Gap between bands −2 and −1 in the continuum model of graphene twisted by 2°, with a sublattice mass

Write wave vectors in the basis of two unit moiré reciprocal vectors, the second 60° anticlockwise of the first, so that G has integer entries and K = (1/3, 1/3). In one valley and in meV, layer 1 has 600 σ·p + 10 σz with p = k + G + K, and layer 2 has 600 σ·p − 30 σz with p = k + G − K. Tunnelling from 2 to 1 is T = Σ (70 + 110 σ·n) exp(iq·r), over q = (−1/3, −1/3), (2/3, −1/3), (−1/3, 2/3), where n is q's direction turned anticlockwise by 90°. Number the bands in order as …, −1, 1, …, continuing from the bare cones. Bound Δ = min E₋₁(k) − max E₋₂(k).

Bounds, including those on ‖W‖ and |k| below, are rounded outwards (lower ones down, upper ones up). Percentages and bounds on Δ come from the printed numbers.

T is 70 times one sum of three phases on its diagonal, and 110 times two others off it, and the three sums' squared sizes add up to 9. So W, which is all of H but the kinetic term, has ‖W‖ ≤ 3√(70² + 110²) + 30 ≤ 422.

H has no lowest level, so a truncated matrix A gives no bound by itself. In the window |E| < 340, and for |k| ≤ 0.578, an omitted wave keeps a margin d = 600(|G ± K| − 0.578) − 422 − 340. If every d is positive, the omitted block of H − E has an inverse between ±1/d, even while W is being switched on. So by the Schur complement, with N states kept, bands −2 and −1 lie between levels N/2 − 1 and N/2 of A − R and the same levels of A + R, where R = Σ W|p⟩⟨p|W/d over the omitted states. A bound counts only if it falls inside the window. Where a coarse search puts the edges:

states | least d | E₋₂ at (1/6, 0), in A | certified | E₋₁ at Γ, in A | certified
24 | 600(√(7/3) − 0.578) − 762 ≈ −192 | −182.06 | no bound | −138.90 | no bound
48 | 600(√(13/3) − 0.578) − 762 ≈ 140 | −181.52 | [−182.1, −180.8] | −138.42 | [−139.0, −137.7]
108 | 600(√(25/3) − 0.578) − 762 ≈ 623 | −181.510 | [−181.510, −181.509] | −138.416 | [−138.416, −138.415]

In A, E₋₂ is too low with 24 or 48 states, and E₋₁ is too low with 24 states. Threefold rotations leave 1/3 of the zone, a polygon with corners Γ = (0, 0), M′ = (1/2, −1/2), M = (0, 1/2), K′ = (2/3, −1/3) and K = (1/3, 1/3).

k | bare cones | E₋₂ | E₋₁
Γ | −346, −346 | [−198.9, −198.8] | [−138.5, −138.4]
M′ | −173, −173 | [−238.3, −238.2] | [−60.0, −59.9]
K | −346, 0 | [−289.2, −289.1] | [−18.5, −18.4]
K′ | −346, 0 | [−290.0, −289.9] | [−2.8, −2.7]

A is affine in k. On a triangle, the top Ritz value of A + R in the centre's states up to band −2 is convex, and so greatest at a corner. Six triangles give E₋₂ ≤ −145.3:

corners | top Ritz value there
Γ, M, (1/6, 1/6) | −150.6, −220.9, −215.1
Γ, (1/3, −1/6), K | −151.1, −145.3, −237.9
Γ, M′, (1/3, −1/6) | −150.6, −221.0, −215.8
(1/6, 1/6), M, K | −213.6, −221.2, −275.8
(1/3, −1/6), M′, K′ | −214.3, −221.5, −276.7
(1/3, −1/6), K′, K | −182.9, −262.8, −180.8

For E₋₁, add to A − R a large multiple of the projector on the centre's states up to band −2. By its rank, the least eigenvalue is still at most the level that bounds E₋₁. That is concave, and so least at a corner. Six triangles give E₋₁ ≥ −171.6:

corners | least eigenvalue there
Γ, M, (1/6, 1/6) | −171.5, −75.5, −80.6
Γ, (1/3, −1/6), K | −170.2, −139.6, −79.1
Γ, M′, (1/3, −1/6) | −171.6, −75.4, −79.3
(1/6, 1/6), M, K | −80.9, −77.4, −32.3
(1/3, −1/6), M′, K′ | −79.7, −77.0, −18.0
(1/3, −1/6), K′, K | −95.2, −45.3, −128.3

Conversely, E₋₂ ≥ −181.217 at (3/16, 0), found by the bisection below, and E₋₁ ≤ −138.415 at Γ, so Δ ≤ 42.802. The slack is the distance to that, as a share of its size. Now bisect the worst cell repeatedly, each half keeping its parent's bound if that is better.

triangles | max E₋₂ ≤ | min E₋₁ ≥ | Δ ≥ | slack | time
6 + 6 | −145.3 | −171.6 | −26.3 | 161% | 0.2 s
24 + 24 | −175.6 | −142.9 | 32.7 | 24% | 1.1 s
100 + 100 | −181.157 | −138.416 | 42.741 | 0.14% | 5.2 s

So 42.741 ≤ Δ ≤ 42.802 meV. Discarding the cells whose bounds rule them out puts the maximum within 0.19 of (3/16, 0) and the minimum within 0.0046 of Γ, up to symmetry.